Lehmann's bounds on three ¹Σg⁺ levels of two electrons on charges 1, 3/2 and 1 (line, R = 1.25 bohr)

Two electrons move in the continuum around fixed point charges: X(1), X(2) and X(3) lie on a line in that order, with spacing R, where R = 1.25. In atomic units Ĥ = h₁ + h₂ + 1/r₁₂, with h = −∇²/2 − 1/r_X(1) − (3/2)/r_X(2) − 1/r_X(3). Energies omit the Coulomb energy among the centres, 2·(3/2)/1.25 + 1/2.5 = 2.8. The point group is D∞h, of whose rotations about the z axis only multiples of 45° are used to sort the states. In the sector ¹Σg⁺ (totally symmetric), the levels are E₀ ≤ E₁ ≤ …, with each multiplet counted once. Enclose the lowest few together.

Energy bounds are rounded outwards (lower ones and ρ down, upper ones up), and certified gaps are rounded up. Heights above E₀ and their percentages come from the printed bounds.

The states of h below −0.3 are counted by the eigenvalues above 1 of its Birman–Schwinger kernel. Expanding that in 1518 Sturmians, with a bound on the rest, shows that eigenvalue number 31 is at most 0.945, so there are only 30: 6×σg + 4×σu + 4×πu + 2×πg + 2×δg + δu + φu. Gaussian orbitals |i⟩ approximate those, and 3×σg + πg + δg + 2×πu + 2×σu more allow for correlation. Bounds on their residuals prove h ≥ Σ eᵢ|i⟩⟨i| − 0.3(1 − P), where P projects on all 43. These are the main ones used below, with their radius about the centre of charge, their mean inverse distance from each kind of centre (which shows where they sit) and their e:

orbital | √⟨r²⟩ | ⟨1/r_X(1)⟩ | ⟨1/r_X(2)⟩ | e
1σg | 1.02 | 0.83 | 1.59 | −2.6997
1σu | 1.68 | 0.93 | 0.74 | −1.6772
2σg | 2.42 | 0.58 | 0.77 | −1.1083
3σg | 2.9 | 0.50 | 0.44 | −0.7976
4σg | 5.0 | 0.27 | 0.34 | −0.5394
5σg | 5.9 | 0.25 | 0.23 | −0.4258
6σg | 8.6 | 0.17 | 0.20 | −0.3202

Without repulsion a configuration has its bare energy, the sum of its e. A state with an electron outside P is only known to lie above −2.6997 − 0.3 = −2.9997, a ceiling on every bound from these orbitals. Bazley's projection restores part of the repulsion: by Cauchy–Schwarz, 1/r₁₂ is at least the operator that is (Q r₁₂ Q)⁻¹ on a set Q of configurations and 0 elsewhere, so that replacement lowers every level.

Alone in Q, a configuration is lifted by 1/⟨r₁₂⟩, which is less than its true ⟨1/r₁₂⟩, while the others stay at their bare energies. The lowest few are:

sector | configuration | bare | ⟨r₁₂⟩ | bare + 1/⟨r₁₂⟩ | ⟨1/r₁₂⟩
¹Σg⁺ | (1σg)² | −2.6997 − 2.6997 = −5.3994 | 1.302 | −4.63 | 1.02
¹Σg⁺ | 1σg 2σg | −2.6997 − 1.1083 = −3.8080 | 2.352 | −3.38 | 0.660
¹Σg⁺ | 1σg 3σg | −2.6997 − 0.7976 = −3.4973 | 2.825 | −3.14 | 0.449
¹Σg⁺ | (1σu)² | −1.6772 − 1.6772 = −3.3544 | 2.128 | −2.88 | 0.673
¹Σg⁺ | 1σg 4σg | −2.6997 − 0.5394 = −3.2391 | 4.801 | −3.03 | 0.302
¹Σg⁺ | 1σg 5σg | −2.6997 − 0.4258 = −3.1255 | 5.622 | −2.95 | 0.236
¹Σg⁺ | 1σg 6σg | −2.6997 − 0.3202 = −3.0199 | 8.105 | −2.90 | 0.178

That projection supplies a ρ ≤ Eₙ. Take the lowest n Ritz functions ψ of K correlated Gaussians, with upper bounds λ and residuals r = (Ĥ − λ)ψ. If their matrix of (Ĥ − x)(Ĥ − ρ) has k negative eigenvalues, then at least k levels lie between x and ρ, so Eₙ₋ₖ > x. That is Lehmann's bound. Even with half its kinetic energy, h is certified to stay above −4. So with T the electrons' kinetic energy and any s > 0, Ĥ + c ≥ (T + s)/2 for c = 8 + s/2. Dividing the product by Ĥ + c gives a weighted bound, in which (ρ + c)μ takes the place of ‖r‖² when x is near λ, for a certified μ ≥ 2⟨r|(T + s)⁻¹|r⟩. For comparison, "one by one" estimates the gap from applying that to single functions from the top down, each taking as its ρ the better of the result for the level above and Bazley's bound on it.

¹Σg⁺ has 9·10/2 (σg⊗σg) + 6·7/2 (σu⊗σu) + 6·7/2 (πu⊗πu) + 3·4/2 (πg⊗πg) + 3·4/2 (δg⊗δg) + 1·2/2 (δu⊗δu) + 1·2/2 (φu⊗φu) = 101 configurations. With Q made from the lowest orbitals:

orbitals | size of Q | E₀ ≥ | E₁ ≥ | E₂ ≥ | E₃ ≥
1 | 1 | −4.6313 | −3.8080 | −3.4973 | −3.3544
2 | 2 | −4.6185 | −3.8080 | −3.4973 | −3.2391
4 | 3 | −4.6125 | −3.8080 | −3.4973 | −3.2391
5 | 5 | −4.5863 | −3.4973 | −3.3368 | −3.2391
8 | 9 | −4.5857 | −3.3396 | −3.2391 | −3.1354
13 | 14 | −4.5815 | −3.3370 | −3.2391 | −3.1351
18 | 29 | −4.5763 | −3.3286 | −3.1330 | −3.0199
30 | 49 | −4.5726 | −3.3249 | −3.1329 | −3.0026
37 | 67 | −4.5640 | −3.3228 | −3.1291 | −3.0019
43 | 101 | −4.5235 | −3.2905 | −3.1213 | ceiling

Take n = 3, ρ = −3, s = 2 and c = 9. In brackets is each Ritz value's gap to its weighted lower bound, with both rounded outwards:

K | λ₀ | λ₁ | λ₂ | seconds
12 | −4.463 (3.004) | −3.239 (1.410) | −3.039 (1.259) | 0.8
24 | −4.480 (0.062) | −3.265 (1.072) | −3.102 (0.497) | 1.8
48 | −4.485 (0.011) | −3.271 (0.080) | −3.1151 (0.1886) | 4.6
96 | −4.4865 (0.0013) | −3.2726 (0.0084) | −3.1167 (0.0289) | 13
192 | −4.48666 (0.00012) | −3.27277 (0.00074) | −3.1169 (0.0042) | 46
384 | −4.486672 (0.000018) | −3.27279 (0.00011) | −3.11700 (0.00053) | 190

At K = 384, the certified gaps compare with the estimates from the matrix's diagonal alone:

level | ‖r‖²/(ρ − λ) | unweighted gap | μ(ρ + c)/(ρ − λ) | weighted gap | one by one
E₀ | 0.0400/1.486672 ≈ 0.027 | 0.027 | 4.17×10⁻⁶·6/1.486672 ≈ 1.7×10⁻⁵ | 0.000018 | 2.0×10⁻⁵
E₁ | 0.0468/0.27279 ≈ 0.17 | 0.27 | 4.57×10⁻⁶·6/0.27279 ≈ 0.00010 | 0.00011 | 0.00017
E₂ | 0.0487/0.11700 ≈ 0.42 | 0.33 | 1.01×10⁻⁵·6/0.11700 ≈ 0.00052 | 0.00053 | 0.00052

level | leading configurations (uncertified) | best enclosure | height above E₀
E₀ | (1σg)² 94% | [−4.486690, −4.486672] | —
E₁ | 1σg 2σg 72%, 1σg 4σg 17% | [−3.27290, −3.27279] | [1.213772, 1.213900] (±0.0053%)
E₂ | 1σg 3σg 78%, 1σg 5σg 12% | [−3.11753, −3.11700] | [1.369142, 1.369690] (±0.020%)